He⁺ in a spherical cavity with a harmonic potential and a Robin wall: Temple and Lehmann bounds

In atomic units, H = −½∇² − 2/r + 512r² acts in the 3D continuum region r < 0.25, with ∂ψ/∂r = 0.25ψ at r = 0.25. Enclose E, the lowest level with ℓ = 0. Levels are counted within that sector.

Bounds, including intermediate ones, are rounded outwards (lower ones down, upper ones up). Gaps and percentages come from the printed numbers.

If E < ρ ≤ E₂, the second level, then (H − E)(H − ρ) ≥ 0. That gives Temple's E ≥ ⟨H⟩ − variance/(ρ − ⟨H⟩) whenever ⟨H⟩ < ρ. A polynomial with one node whose local energy Hψ/ψ is proved to exceed 148 shows that E₂ does too. Take ρ = 148.

Put r = 0.25x and write the radial function as f(x). On 0 < x < 1,
  Hf = [−8x f″ − 16f′ − (8 − 32x³)f]/x.
The measure is x² dx, and f needs f′(1) = (1/16)f(1). The first three basis functions are
  f₁ = 15 + x,  Hf₁ = −136/x − 8 + 480x² + 32x³
  f₂ = 31x − 15x²,  Hf₂ = −496/x + 472 + 120x + 992x³ − 480x⁴
  f₃ = 47x² − 31x³,  Hf₃ = −2256 + 2600x + 248x² + 1504x⁴ − 992x⁵
i, j | ⟨fᵢ, fⱼ⟩ | ⟨fᵢ, Hfⱼ⟩ | ⟨Hfᵢ, Hfⱼ⟩
1, 1 | 827/10 | 10442/21 | 6448448/315
1, 2 | 1499/20 | 12596/21 | 14087888/315
2, 2 | 2427/35 | 18770/21 | 52589344/495
1, 3 | 1405/21 | 41074/63 | 4295360/77
2, 3 | 1511/24 | 65920/63 | 27135344/231
3, 3 | 14641/252 | 4612547/3465 | 7950039872/45045

Alone, f₁ has ⟨H⟩ = 104420/17367 ≈ 6.01 and variance 211.4. Subtracting 211.4/142.0 ≈ 1.49 gives E ≥ 4.52.
The 2×2 secular equation ε² − 157.800ε + 722.692 ≈ 0 has roots 4.7211 and 153.08 (rounded up), so E ≤ 4.7211. Lehmann's vector, which maximizes the Temple bound, is near
  f = 4f₁ − f₂ = 60 − 27x + 15x²,
  Hf = −48/x − 504 − 120x + 1920x² − 864x³ + 480x⁴,
with ⟨H⟩ = 12890/2523 ≈ 5.10900 and variance 69.736. Subtracting 69.736/142.89 ≈ 0.48804 gives E ≥ 4.620.
The 3×3 secular equation ε³ − 662.458ε² + 78968.7ε − 354672 ≈ 0 has roots 4.6733, 149.24 and 508.55 (rounded up), so E ≤ 4.6733. Lehmann's vector is near
  f = 37f₁ − 10f₂ − 6f₃ = 555 − 273x − 132x² + 186x³,
  Hf = −72/x + 8520 − 16800x + 16272x² − 8736x³ − 4224x⁴ + 5952x⁵,
with ⟨H⟩ ≈ 4.71115 and variance 5.4964. Subtracting 5.4964/143.29 ≈ 0.03836 gives E ≥ 4.6727.

More polynomials close the gap, which is given relative to Δ = E₂ − E ≈ 143:
functions | Ritz upper | Temple with Ritz's vector | Lehmann lower | gap/Δ | seconds
1 | 6.1 | 4.5 | 4.5 | 0.011 | 0.001
2 | 4.722 | 4.498 | 4.621 | 7.1e-4 | 0.002
3 | 4.67321 | 4.66969 | 4.67279 | 2.9e-6 | 0.004
4 | 4.672911 | 4.672837 | 4.672850 | 4.3e-7 | 0.005
6 | 4.67290573 | 4.67290485 | 4.67290523 | 3.5e-9 | 0.009

At ρ = 148, raising the lower bound from 4.67279 to 4.67290523 closes 27% of the 3-function gap.

Local-energy bounds on the lowest level at four values of ℓ:
ℓ | lower | upper
0 | 4.67 | 4.68
1 | 43.40 | 43.41
2 | 99.90 | 99.91
3 | 174.63 | 174.64
So E lies below every level of ℓ = 1, 2 and 3.